Proving Temple's hypothesis for ¹Σ⁺, ³Σ⁺ and ³Π in LiHeH⁴⁺ (line, R = 2 bohr)

Two electrons move in the continuum around fixed nuclei: He, Li and H lie on a line in that order, with spacing R, where R = 2. In atomic units Ĥ = h₁ + h₂ + 1/r₁₂, with h = −∇²/2 − 2/r_He − 3/r_Li − 1/r_H. Energies omit the nuclear repulsion, 3/2 + 6/2 + 2/4 = 5. The point group is C∞v, of whose rotations about the z axis only multiples of 45° are used to sort the states. In each of the sectors ¹Σ⁺ (totally symmetric), ³Σ⁺ and ³Π (transforming like x), the levels are E₀ ≤ E₁ ≤ …, with each multiplet counted once. How much repulsion must a bound on E₁ keep for Temple's inequality to bound E₀?

Bounds are rounded outwards (lower ones and ρ down, upper ones up). Gaps and widths come from the printed numbers, and the gaps are rounded up.

For a normalized ψ of K symmetrized correlated Gaussians, λ = ⟨Ĥ⟩ is an upper bound and r = (Ĥ − λ)ψ is the residual. If λ < ρ ≤ E₁, then (Ĥ − E₀)(Ĥ − ρ) ≥ 0, which gives Temple's E₀ ≥ λ − ‖r‖²/(ρ − λ). Even with half its kinetic energy, h is certified to stay above −11.9. So with T the electrons' kinetic energy and any s > 0, Ĥ + c ≥ (T + s)/2 for c = 23.8 + s/2. Dividing the product by Ĥ + c discounts the residual's short wavelengths, and gives the weighted bound E₀ ≥ λ − μ(ρ + c)/(ρ − λ) for a certified μ ≥ 2⟨r|(T + s)⁻¹|r⟩. Both norms are rounded up far enough to cover the rounding of λ.

The states of h below −1.26 are counted by the eigenvalues above 1 of its Birman–Schwinger kernel. Expanding that in 1518 Sturmians, with a bound on the rest, shows that eigenvalue number 16 is at most 0.963, so there are only 15: 7×σ + 3×π + δ. Gaussian orbitals |i⟩ approximate those, and 4×σ + 2×π more, marked °, allow for correlation. Bounds on their residuals prove h ≥ Σ eᵢ|i⟩⟨i| − 1.26(1 − P), where P projects on all 23. These are the main ones used below, with their radius about the centre of charge, their mean inverse distance from each kind of centre (which shows where they sit) and their e:

orbital | √⟨r²⟩ | ⟨1/r_He⟩ | ⟨1/r_Li⟩ | ⟨1/r_H⟩ | e
1σ | 0.662 | 0.51 | 2.99 | 0.50 | −6.005
2σ | 1.71 | 1.95 | 0.59 | 0.27 | −3.789
3σ | 2.02 | 0.37 | 0.76 | 1.02 | −2.610
1π | 1.59 | 0.50 | 0.82 | 0.41 | −2.461
4σ | 1.8 | 0.80 | 0.87 | 0.35 | −2.230
2π | 2.3 | 0.58 | 0.51 | 0.37 | −1.767
5σ | 2.6 | 0.47 | 0.54 | 0.64 | −1.766
6σ | 3.1 | 0.54 | 0.45 | 0.47 | −1.512
3π | 3.2 | 0.33 | 0.47 | 0.38 | −1.386
7σ | 3.5 | 0.31 | 0.42 | 0.45 | −1.306
8σ° | 2.0 | 0.68 | 1.43 | 0.72 | −0.969
4π° | 2.3 | 0.88 | 0.55 | 0.32 | −0.942
5π° | 2.0 | 0.46 | 1.35 | 0.41 | −0.573
10σ° | 2.0 | 1.03 | 1.32 | 0.56 | −0.363

Without repulsion a configuration has its bare energy, the sum of its e. A state with an electron outside P is only known to lie above −6.005 − 1.26 = −7.265, a ceiling on every bound from these orbitals. Bazley's projection restores part of the repulsion: by Cauchy–Schwarz, 1/r₁₂ is at least the operator that is (Q r₁₂ Q)⁻¹ on a set Q of configurations and 0 elsewhere, so that replacement lowers every level. A bound is set either by an eigenvalue of the matrix inside Q or by something left outside. Q starts from the lowest two configurations. Each later step adds the lowest one outside if that holds the bound down, and otherwise the one that gains most at that step. The first few give a certificate: with their bare energies D on a diagonal and a rounded matrix M ≥ Q r₁₂ Q, completing squares in D + M⁻¹ − x leaves as many negative ones as there are eigenvalues below x. That is done with the exact M⁻¹ and shown rounded, without terms under 0.0005, and rounding M and x can leave it a little below the table's row for the same configurations. The conclusions use each table's last row, and not these short certificates. Each table also shows how far below λ the two bounds on E₀ fall with that ρ, rounded up.

¹Σ⁺ has 11·12/2 (σ⊗σ) + 5·6/2 (π⊗π) + 1·2/2 (δ⊗δ) = 82 configurations. With K = 256 (46 s), λ = −10.3043472, ‖r‖² = 0.310, s = 5, c = 26.3 and μ = 9.63×10⁻⁷.

added to Q | its bare energy | ρ set by | ρ | ρ − λ | Temple gap | weighted gap
nothing |  | 1σ 2σ | −9.794 | 0.5103472 | 0.608 | 0.0000312
(1σ)² | −6.005 − 6.005 = −12.010 | 1σ 2σ | −9.794 | 0.5103472 | 0.608 | 0.0000312
1σ 2σ | −6.005 − 3.789 = −9.794 | Q's matrix | −9.276 | 1.0283472 | 0.302 | 0.0000160
1σ 4σ | −6.005 − 2.230 = −8.235 | Q's matrix | −9.264 | 1.0403472 | 0.298 | 0.0000158
1σ 5σ | −6.005 − 1.766 = −7.771 | Q's matrix | −9.257 | 1.0473472 | 0.296 | 0.0000157
1σ 8σ° | −6.005 − 0.969 = −6.974 | Q's matrix | −9.254 | 1.0503472 | 0.296 | 0.0000157
(2σ)² | −3.789 − 3.789 = −7.578 | Q's matrix | −9.251 | 1.0533472 | 0.295 | 0.0000156
all 82 |  | Q's matrix | −9.232 | 1.0723472 | 0.290 | 0.0000154

Dropping the repulsion already gives ρ > λ. For the first three, with x = −9.265:

rows of M | rows of M⁻¹, to four decimals | diagonal of D + M⁻¹ − x
0.735  −0.118  −0.172 | 1.4140  0.1079  0.1542 | −1.3310
−0.118  1.969  −0.296 | 0.1079  0.5291  0.0982 | 0.0001
−0.172  −0.296  1.784 | 0.1542  0.0982  0.5917 | 1.6217

The quadratic form is about 1.622(v₃ + 0.095v₁ + 0.061v₂)² − 1.346(v₁ − 0.073v₂)² + 0.0014v₂². Outside Q nothing is below 1σ 3σ at −8.615, so E₁ ≥ −9.265, against the table's −9.264.

³Σ⁺ has 11·10/2 (σ⊗σ) + 5·4/2 (π⊗π) = 65 configurations. With K = 256 (42 s), λ = −9.2563507, ‖r‖² = 0.255, s = 5, c = 26.3 and μ = 1.93×10⁻⁶.

added to Q | its bare energy | ρ set by | ρ | ρ − λ | Temple gap | weighted gap
nothing |  | 1σ 3σ | −8.615 | 0.6413507 | 0.398 | 0.0000533
1σ 2σ | −6.005 − 3.789 = −9.794 | 1σ 3σ | −8.615 | 0.6413507 | 0.398 | 0.0000533
1σ 3σ | −6.005 − 2.610 = −8.615 | 1σ 4σ | −8.235 | 1.0213507 | 0.250 | 0.0000342
1σ 4σ | −6.005 − 2.230 = −8.235 | Q's matrix | −8.057 | 1.1993507 | 0.213 | 0.0000294
1σ 7σ | −6.005 − 1.306 = −7.311 | Q's matrix | −8.050 | 1.2063507 | 0.212 | 0.0000292
1σ 10σ° | −6.005 − 0.363 = −6.368 | Q's matrix | −8.043 | 1.2133507 | 0.211 | 0.0000291
1σ 6σ | −6.005 − 1.512 = −7.517 | Q's matrix | −8.035 | 1.2213507 | 0.209 | 0.0000289
all 65 |  | Q's matrix | −8.012 | 1.2443507 | 0.205 | 0.0000284

Dropping the repulsion already gives ρ > λ. For the first three, with x = −8.058:

rows of M | rows of M⁻¹, to four decimals | diagonal of D + M⁻¹ − x
2.008  −0.112  −0.255 | 0.5091  0.0347  0.0720 | −1.2269
−0.112  1.797  −0.075 | 0.0347  0.5598  0.0277 | 0.0028
−0.255  −0.075  1.838 | 0.0720  0.0277  0.5552 | 0.3782

The quadratic form is about −1.227(v₁ − 0.028v₂ − 0.059v₃)² + 0.382(v₃ + 0.078v₂)² + 0.0015v₂². Outside Q nothing is below 1σ 5σ at −7.771, so E₁ ≥ −8.058, against the table's −8.057.

³Π has 11·5 (σ⊗π) + 5·1 (π⊗δ) = 60 configurations. With K = 256 (65 s), λ = −7.789276, ‖r‖² = 0.437, s = 5, c = 26.3 and μ = 1.58×10⁻⁵. This ψ also reaches ³Φ, which Bazley's bound puts above −7.265.

added to Q | its bare energy | ρ set by | ρ | ρ − λ | Temple gap | weighted gap
nothing |  | 1σ 2π | −7.772 | 0.017276 | 25.3 | 0.016946
1σ 1π | −6.005 − 2.461 = −8.466 | 1σ 2π | −7.772 | 0.017276 | 25.3 | 0.016946
1σ 2π | −6.005 − 1.767 = −7.772 | 1σ 3π | −7.391 | 0.398276 | 1.10 | 0.000751
1σ 3π | −6.005 − 1.386 = −7.391 | Q's matrix | −7.335 | 0.454276 | 0.962 | 0.000660
1σ 5π° | −6.005 − 0.573 = −6.578 | Q's matrix | −7.325 | 0.464276 | 0.942 | 0.000646
1σ 4π° | −6.005 − 0.942 = −6.947 | Q's matrix | −7.319 | 0.470276 | 0.930 | 0.000638
1π 8σ° | −2.461 − 0.969 = −3.430 | Q's matrix | −7.318 | 0.471276 | 0.928 | 0.000637
all 60 |  | Q's matrix | −7.313 | 0.476276 | 0.918 | 0.000630

Dropping the repulsion already gives ρ > λ. For the first three, with x = −7.335:

rows of M | rows of M⁻¹, to four decimals | diagonal of D + M⁻¹ − x
1.630  −0.206  −0.439 | 0.6457  0.0532  0.0946 | −0.4853
−0.206  2.342  0.088 | 0.0532  0.4319  −0.0050 | −0.0051
−0.439  0.088  2.947 | 0.0946  −0.0050  0.3536 | 0.2976

The quadratic form is about −0.485(v₁ − 0.110v₂ − 0.195v₃)² + 0.316(v₃ + 0.017v₂)² + 0.0006v₂². Outside Q nothing is below the ceiling at −7.265, so E₁ ≥ −7.335.

Below, E₀ is enclosed by λ and the smallest gap. Separate Ritz calculations bound E₁ from above. The width of E₀'s enclosure is given relative to the ionization energy (the ion's ground energy, from a separate trial function, less this level's upper bound: −6.004 + 10.304 = 4.300 for ¹Σ⁺, −6.004 + 9.256 = 3.252 for ³Σ⁺, −6.004 + 7.789 = 1.785 for ³Π).

sector | leading configurations of E₀ → E₁ (uncertified) | E₀ | width | E₁ | E₁ − E₀
¹Σ⁺ | (1σ)² (95%) → 1σ 2σ (96%) | [−10.3043626, −10.3043472] | 0.00036% | [−9.232, −9.205] | [1.072, 1.100]
³Σ⁺ | 1σ 2σ (99%) → 1σ 3σ (96%) | [−9.2563791, −9.2563507] | 0.00087% | [−8.012, −7.997] | [1.244, 1.260]
³Π | 1σ 1π (94%) → 1σ 2π (97%) | [−7.789906, −7.789276] | 0.035% | [−7.313, −7.274] | [0.476, 0.516]

The second Ritz value of ψ's Gaussians, −7.991 in ³Σ⁺, is above E₁ and would be a false ρ. The lowest triplet is ³Σ⁺, as the same methods give ³Π ≥ −7.789906 and at least −7.265 in every other sector.